A ring of 15 squares around 1/3 of a flux quantum

· A B C ·
D E F G H
I J ○ K ·
L M N O ·

A flux f = 1/3 threads the hole ○, and the lettered unit squares are field-free, with Neumann walls. Bound the lowest eigenvalue λ₁ of the continuum magnetic Laplacian.

Bounds, including those on the difference between two levels, are rounded outwards (lower ones down, upper ones up). Gaps and that difference come from the printed bounds.

For an upper bound, let ψ have constant modulus, and let its phase change only across the strips from the hole to the outside: K and N of length 1; BF and IJ of length 2. They add like resistors, to Σ1/length = 3, so λ₁ ≤ (2π/3)²/(15×3) ≤ 0.0975.

From below, split ψ into its means on the squares and a remainder, which costs at least π². That gives 1/λ₁ ≤ 1/a + 1/π², where a is the lowest level of the squares' graph Laplacian, with the phase 2π/3 on MN. Less 0.0406, that matrix has these Gaussian pivots:

square | neighbours | diagonal | pivot
A | B E | 1.9594 | 1.959
B | A C F | 2.9594 | 2.449
C | B G | 1.9594 | 1.551
D | E I | 1.9594 | 1.959
E | A D F J | 3.9594 | 2.804
F | B E G | 2.9594 | 1.875
G | C F H K | 3.9594 | 2.373
H | G | 0.9594 | 0.538
I | D J L | 2.9594 | 2.302
J | E I M | 2.9594 | 1.673
K | G O | 1.9594 | 1.125
L | I M | 1.9594 | 1.309
M | J L N | 2.9594 | 0.891
N | M O | 1.9594 | 0.837
O | K N | 1.9594 | 0.0017

All 15 are positive, so a > 0.0406 and λ₁ ≥ 0.0404. On Crouzeix–Raviart triangles of diameter h:

h | edges | Liu's bound | linear Ritz | gap/Ritz | time
1 | 101 | 0.0449 | 0.0586 | 23% | 10 ms
1/2 | 382 | 0.0482 | 0.0537 | 10% | 30 ms
1/4 | 1484 | 0.0497 | 0.0520 | 4.4% | 50 ms
1/8 | 5848 | 0.05038 | 0.05124 | 1.7% | 0.2 s

Given Liu's bound on a higher level, Lehmann–Goerisch with quartic elements encloses two.

f | graph bound | given | λ₁ | λ₂ | strips' bound
1/10 | 0.00391 | λ₃ ≥ 0.595 | 0.004909 to 0.004910 | 0.3697 to 0.3698 | π²/1125 ≤ 0.00878
1/5 | 0.0153 | λ₃ ≥ 0.657 | 0.01931 to 0.01932 | 0.3151 to 0.3152 | 4π²/1125 ≤ 0.0351
3/10 | 0.0333 | λ₃ ≥ 0.726 | 0.04195 to 0.04196 | 0.2579 to 0.2580 | π²/125 ≤ 0.0790
1/3 | 0.0404 | λ₃ ≥ 0.749 | 0.05080 to 0.05081 | 0.2401 to 0.2402 | 4π²/405 ≤ 0.0975
2/5 | 0.0545 | λ₃ ≥ 0.791 | 0.06874 to 0.06876 | 0.2089 to 0.2091 | 16π²/1125 ≤ 0.141
9/20 | 0.0632 | λ₃ ≥ 0.815 | 0.07976 to 0.07977 | 0.1923 to 0.1924 | 9π²/500 ≤ 0.178
1/2 | 0.0668 | λ₃ ≥ 0.825 | 0.08431 to 0.08432 | 0.1858 to 0.1859 | π²/45 ≤ 0.220

At f = 1/2 they avoid crossing by 0.101 to 0.102, and the lower quartic state has these probabilities, in percent and uncertified:

   · 10.2  9.6  8.8    ·
 9.5  9.3  8.3  6.7  7.0
 8.3  7.2    ○  2.3    ·
 7.0  4.7  1.0  0.1    ·